Rabi-coupled bosons on the square-kagome lattice at filling 1

Each site of the infinite square-kagome lattice (a square array of squares of A sites, whose facing sides form triangles with a shared tip B) holds any number of bosons a and b, with n = n_a + n_b. An A site (2/3 of all) has 2 square bonds and 2 tip bonds, and a B site has 4 tip bonds.
H = −Σ_square K_ij − Σ_tip K_ij + Σ u_i, with K_ij = a_i†a_j + b_i†b_j + h.c. and u = 4n_a(n_a − 1) + 4n_b(n_b − 1) + 16n_a n_b − (2/3)(a†b + b†a).
Bound e, the lowest energy per site at mean density ⟨n⟩ = 1.

Bounds and percentage ranges are rounded outwards (lower ends down, upper ends up). Gaps and other percentages come from the printed numbers.

Anderson's bound writes H as a sum of overlapping cluster Hamiltonians h, each at least its lowest level. Single bonds need no chemical potential here. Each h conserves N = Σ n, so small N can be diagonalized (levels at or near the minimum are rounded down, to certified floors). For the tail of large N, h is bounded by a sum of one-site floors, since ±K_ij ≤ n_i + n_j, and minimizing over the composition, with a†b + b†a ≤ n, gives u ≥ 4n² − (14/3)n.
A square bond has h = −K₁₂ + ¼(u₁ + u₂). On |b, b⟩, |a, b⟩, |a, a⟩, |b², 0⟩, |ab, 0⟩, |a², 0⟩ (symmetrized) it is [0, −(1/6)√2, 0, −2, 0, 0; −(1/6)√2, 0, −(1/6)√2, 0, −2, 0; 0, −(1/6)√2, 0, 0, 0, −2; −2, 0, 0, 2, −(1/6)√2, 0; 0, −2, 0, −(1/6)√2, 4, −(1/6)√2; 0, 0, −2, 0, −(1/6)√2, 2]. For N = 0…3 the lowest levels are 0, −1.167, −1.4198, −0.546. For whole n the floor is n² − (13/6)n ≥ n − 7/3 on each end, so h ≥ N − 14/3, which is at least −0.6667 from N = 4 on.
A tip bond, from A to B, has h = −K₁₂ + ¼u₁ + ¼u₂. For N = 0…3 the lowest levels are 0, −1.167, −1.4198, −0.546. For whole n the floor is n² − (13/6)n ≥ n − 7/3 on A and n² − (13/6)n ≥ n − 7/3 on B, so h ≥ N − 14/3, which is at least −0.6667 from N = 4 on.
So e ≥ 2/3 × (−1.4198) + 4/3 × (−1.4198) ≥ −2.840.

For the star of bonds around an A site, let h be 0.62u − 1.36n at the centre, plus the mean of 0.19u − 0.28n − K over its 2 square neighbours, plus the mean of 0.195u − 0.28n − K over its 2 tip neighbours. For N = 0…8 the lowest levels are 0, −2.26, −3.019, −3.553, −3.896, −4.0398, −3.956, −3.703, −3.28, and none is below −2.680 from there to N = 11. For whole n the floor is 2.48n² − (469/75)n ≥ 0.9n − 701/150 on the centre, 0.38n² − (13/12)n ≥ 0.9n − 2.53 on each of 2 tips and 0.39n² − 1.095n ≥ 0.9n − 2.475 on each of 2 tips, so h ≥ 0.9N − 881/60, which is at least −3.8834 from N = 12 on.
For the star of bonds around a B site, let h be 0.61u − 1.36n at the centre, plus the mean of 0.38u − 0.56n − 2K over its 4 tip neighbours. For N = 0…8 the lowest levels are 0, −2.254, −3.018, −3.555, −3.903, −4.053, −3.983, −3.744, −3.337, and none is below −2.754 from there to N = 11. For whole n the floor is 2.44n² − (931/150)n ≥ 0.9n − 14/3 on the centre and 0.38n² − (13/12)n ≥ 0.9n − 2.53 on each of 4 tips, so h ≥ 0.9N − 1109/75, which is at least −3.9867 from N = 12 on.
The stars add up to H with u replaced by u − 1.92n, so e ≥ 1.92 + 2/3 × (−4.0398) + 1/3 × (−4.053) ≥ −2.125.

Trial states bound e from above. The best Gutzwiller product of one-site states that was found has probabilities P(0), P(1), … ≈ 0.181, 0.647, 0.163, 0.009, <0.001, … with |⟨a⟩| = 0.82 and |⟨b⟩| = 0.25 on A, and 0.181, 0.647, 0.163, 0.009, <0.001, … with |⟨a⟩| = 0.82 and |⟨b⟩| = 0.25 on B. From its unrounded amplitudes, on-site energy 1.254 and hopping −2.97 give e ≤ −1.716. Products of clusters of 2 sites, holding 1/4 of the square bonds and 1/4 of the tip bonds, give −1.743. Those of 3 sites, holding 1/2 of the square bonds and 1/2 of the tip bonds, give −1.781.

In the table, a cluster's bonds first have equal weights within a class, each with its share of its ends. Then each u, n and bond gets its own weight. The chemical potential is optimized for every entry. Sectors up to the listed N (lower for a row's smaller clusters) are certified one by one, on symmetric states, which hold the lowest level by Perron–Frobenius. A star's rim is the bonds among its tips. Gaps from the reweighted bounds to −1.781 are relative to T = 2.96, the size of the hopping energy in the cluster product.
clusters | sites | N ≤ | states in the largest sector | e ≥ (equal) | e ≥ (reweighted) | gap | seconds
bonds | 2, 2 | 18 | 1330 | −2.840 | −2.840 | 36% | 0.9
pairs of adjacent bonds of one class | 3, 3, 3 | 7 | 416 | −2.465 | −2.434 | 22% | 0.6
triangles | 3 | 7 | 416 | −2.426 | −2.426 | 22% | 0.1
4-rings + tip bonds | 4, 2 | 8 | 939 | −2.653 | −2.650 | 29% | 0.3
stars | 5, 5 | 12 | 82994 | −2.148 | −2.124 | 12% | 59
stars with their rims | 5, 5 | 10 | 46378 | −2.182 | −2.124 | 12% | 17

Once averaged over the lattice's symmetries, a state has the same ⟨n⟩, ⟨u⟩ and ⟨K⟩ throughout each class, and reweighting exploits that. The optimum of the equally weighted stars with their rims has these uncertified averages:
part | averages | its best share of the class's u or K
α: 1 A site of degree 4 | ⟨n⟩ = 1.00, ⟨u⟩ = 0.93 | 0.60
β: 2 A sites of degree 2 | ⟨n⟩ = 1.00, ⟨u⟩ = 0.75 | 0.20
γ: 2 B sites of degree 2 | ⟨n⟩ = 1.00, ⟨u⟩ = 0.75 | 0.40
2 square bonds α–β | ⟨K⟩ = 1.46 | 0.98
2 tip bonds α–γ | ⟨K⟩ = 1.46 | 0.49
2 tip bonds β–γ | ⟨K⟩ = 1.57 | 0.02
δ: 1 B site of degree 4 | ⟨n⟩ = 1.00, ⟨u⟩ = 0.93 | 0.60
ε: 4 A sites of degree 2 | ⟨n⟩ = 1.00, ⟨u⟩ = 0.75 | 0.20
4 tip bonds δ–ε | ⟨K⟩ = 1.46 | 0.49
2 square bonds ε–ε | ⟨K⟩ = 1.57 | 0.02
After reweighting, ⟨u⟩ = 0.89 on A sites, ⟨u⟩ = 0.89 on B sites, ⟨K⟩ = 1.51 on square bonds and ⟨K⟩ = 1.51 on tip bonds. Leaving the weights of n, of u or of the bonds unoptimized gives −2.148, −2.174 or −2.178. With all weights free, also making equivalent sites agree on every P(n) up to n = 4 gives −2.123. Thus −2.123 ≤ e ≤ −1.781, and the Gutzwiller bound is too high by 2.1% to 14% of T.

With the hopping scaled by s, using reweighted triangles:
s | e ≥ | Gutzwiller e ≤
1/4 | −0.771 | −0.666
1/2 | −1.116 | −0.682
3/4 | −1.691 | −1.051
5/4 | −3.255 | −2.503
3/2 | −4.137 | −3.349
2 | −5.983 | −5.134
As e is concave in s, the true hopping energy at s = 1 is at least (−5.983 + 1.781)/1 = −4.202 and at most (−1.781 + 0.771)/0.75 < −1.346.